Local energies for atoms coupled to cavities on a star with four arms

The bonds ⟨ij⟩ are 1–2, 1–3, 1–4, 1–5. N bosonic excitations hop by −Σ t(bᵢ†bⱼ + bⱼ†bᵢ). On sites 2, 3, 4 and 5 a two-level atom holds at most one, at energy δ, and elsewhere a cavity holds any number, at energy 0. Enclose the lowest eigenvalue E₀ for
  (a) N = 5; t = 3; δ = 1
  (b) N = 5; t = 2; δ = −1
  (c) N = 5; t = 1; δ = −4

Bounds are rounded outwards (lower ones down, upper ones up). Percentages come from the rounded numbers as printed.

(a) Use the symmetric wavefunction ψ of the N positions, labelled by the sites' occupations. A hop from a site with n bosons then carries a factor n. No off-diagonal element is positive, so by Perron–Frobenius some ground state is nonnegative and has every symmetry. Up to the site permutations (2 3 4 5) and (2 3), the amplitudes (with their weights) are ψ₁ on 50000 (1), ψ₂ on 41000 (20), ψ₃ on 31100 (120), ψ₄ on 21110 (240), ψ₅ on 11111 (120). The weight w counts the configurations that share an amplitude, times N!/Π nᵢ!. H is symmetric for the squared norm Σ wψ², and ⟨H⟩ = Σ wψ(Hψ)/Σ wψ². On the amplitudes, H acts as
  (Hψ)₁ = −60ψ₂
  (Hψ)₂ = −3ψ₁ + ψ₂ − 36ψ₃
  (Hψ)₃ = −6ψ₂ + 2ψ₃ − 18ψ₄
  (Hψ)₄ = −9ψ₃ + 3ψ₄ − 6ψ₅
  (Hψ)₅ = −12ψ₄ + 4ψ₅
The row sums are −60, −38, −22, −12, −8, so E₀ ≥ −60 (Gershgorin).

For any positive ψ, the lowest level is a weighted average of the entry-by-entry ratios Hψ/ψ, as the overlap of ψ with that nonnegative ground state shows. So the least ratio is a lower bound (Barta), while ⟨H⟩ is an upper bound. ψ = (5, 2, 1, 1, 1) gives Hψ = (−120, −49, −28, −12, −8), with ratios −24, −24.5, −28, −12, −8. The least gives E₀ ≥ −28, and ⟨H⟩ = (−600 − 1960 − 3360 − 2880 − 960)/(25 + 80 + 120 + 240 + 120) = −1952/117 ≤ −16.6837.

ψ = (14, 5, 2, 1, 1) gives Hψ = (−300, −109, −44, −21, −8), with ratios of about −21.43, −21.8, −22, −21, −8. The least gives E₀ ≥ −22, and ⟨H⟩ = (−4200 − 10900 − 10560 − 5040 − 960)/(196 + 500 + 480 + 240 + 120) = −7915/384 ≤ −20.6119.

ψ = (78, 28, 11, 5, 3) gives Hψ = (−1680, −602, −236, −102, −48), with ratios of about −21.54, −21.5, −21.45, −20.4, −16. The least gives E₀ ≥ −280/13 ≥ −21.5385, and ⟨H⟩ = (−131040 − 337120 − 311520 − 122400 − 17280)/(6084 + 15680 + 14520 + 6000 + 1080) ≤ −21.2009.

Hence −21.5385 ≤ E₀ ≤ −21.2009, a gap of 1.6% of the trial energy's depth below the best unsymmetrized configuration (at 0). Numerically (uncertified) E₀ ≈ −21.2487, so the lower bound has 86% of the slack.

(b) Now
  (Hψ)₁ = −40ψ₂
  (Hψ)₂ = −2ψ₁ − ψ₂ − 24ψ₃
  (Hψ)₃ = −4ψ₂ − 2ψ₃ − 12ψ₄
  (Hψ)₄ = −6ψ₃ − 3ψ₄ − 4ψ₅
  (Hψ)₅ = −8ψ₄ − 4ψ₅
The row sums are −40, −27, −18, −13, −12, so E₀ ≥ −40.

ψ = (6, 3, 2, 1, 1) gives Hψ = (−120, −63, −28, −19, −12), with ratios −20, −21, −14, −19, −12. The least gives E₀ ≥ −21, and ⟨H⟩ = (−720 − 3780 − 6720 − 4560 − 1440)/(36 + 180 + 480 + 240 + 120) = −1435/88 ≤ −16.3068.

ψ = (14, 6, 3, 2, 2) gives Hψ = (−240, −106, −54, −32, −24), with ratios of about −17.14, −17.67, −18, −16, −12. The least gives E₀ ≥ −18, and ⟨H⟩ = (−3360 − 12720 − 19440 − 15360 − 5760)/(196 + 720 + 1080 + 960 + 480) ≤ −16.4842.

ψ = (76, 32, 15, 8, 5) gives Hψ = (−1280, −544, −254, −134, −84), with ratios of about −16.84, −17, −16.93, −16.75, −16.8. The least gives E₀ ≥ −17, and ⟨H⟩ = (−97280 − 348160 − 457200 − 257280 − 50400)/(5776 + 20480 + 27000 + 15360 + 3000) ≤ −16.9001.

Hence −17 ≤ E₀ ≤ −16.9001, a gap of 0.77% of the trial energy's depth below the best unsymmetrized configuration (at −4). Numerically E₀ ≈ −16.9009, so the lower bound has over 99% of the slack.

(c) Now
  (Hψ)₁ = −20ψ₂
  (Hψ)₂ = −ψ₁ − 4ψ₂ − 12ψ₃
  (Hψ)₃ = −2ψ₂ − 8ψ₃ − 6ψ₄
  (Hψ)₄ = −3ψ₃ − 12ψ₄ − 2ψ₅
  (Hψ)₅ = −4ψ₄ − 16ψ₅
The row sums are −20, −17, −16, −17, −20, so E₀ ≥ −20.

ψ = (4, 3, 3, 3, 5) gives Hψ = (−60, −52, −48, −55, −92), with ratios of about −15, −17.33, −16, −18.33, −18.4. The least gives E₀ ≥ −92/5 = −18.4, and ⟨H⟩ = (−240 − 3120 − 17280 − 39600 − 55200)/(16 + 180 + 1080 + 2160 + 3000) ≤ −17.9366.

ψ = (8, 7, 7, 9, 17) gives Hψ = (−140, −120, −124, −163, −308), with ratios of about −17.5, −17.14, −17.71, −18.11, −18.12. The least gives E₀ ≥ −308/17 ≥ −18.1177, and ⟨H⟩ = (−1120 − 16800 − 104160 − 352080 − 628320)/(64 + 980 + 5880 + 19440 + 34680) ≤ −18.0604.

ψ = (35, 31, 33, 45, 87) gives Hψ = (−620, −555, −596, −813, −1572), with ratios of about −17.71, −17.90, −18.06, −18.07, −18.07. The least gives E₀ ≥ −524/29 ≥ −18.0690, and ⟨H⟩ = (−21700 − 344100 − 2360160 − 8780400 − 16411680)/(1225 + 19220 + 130680 + 486000 + 908280) ≤ −18.0651.

Hence −18.0690 ≤ E₀ ≤ −18.0651, a gap of 0.19% of the trial energy's depth below the best unsymmetrized configuration (at −16). Numerically E₀ ≈ −18.06525, so the lower bound has 96% of the slack.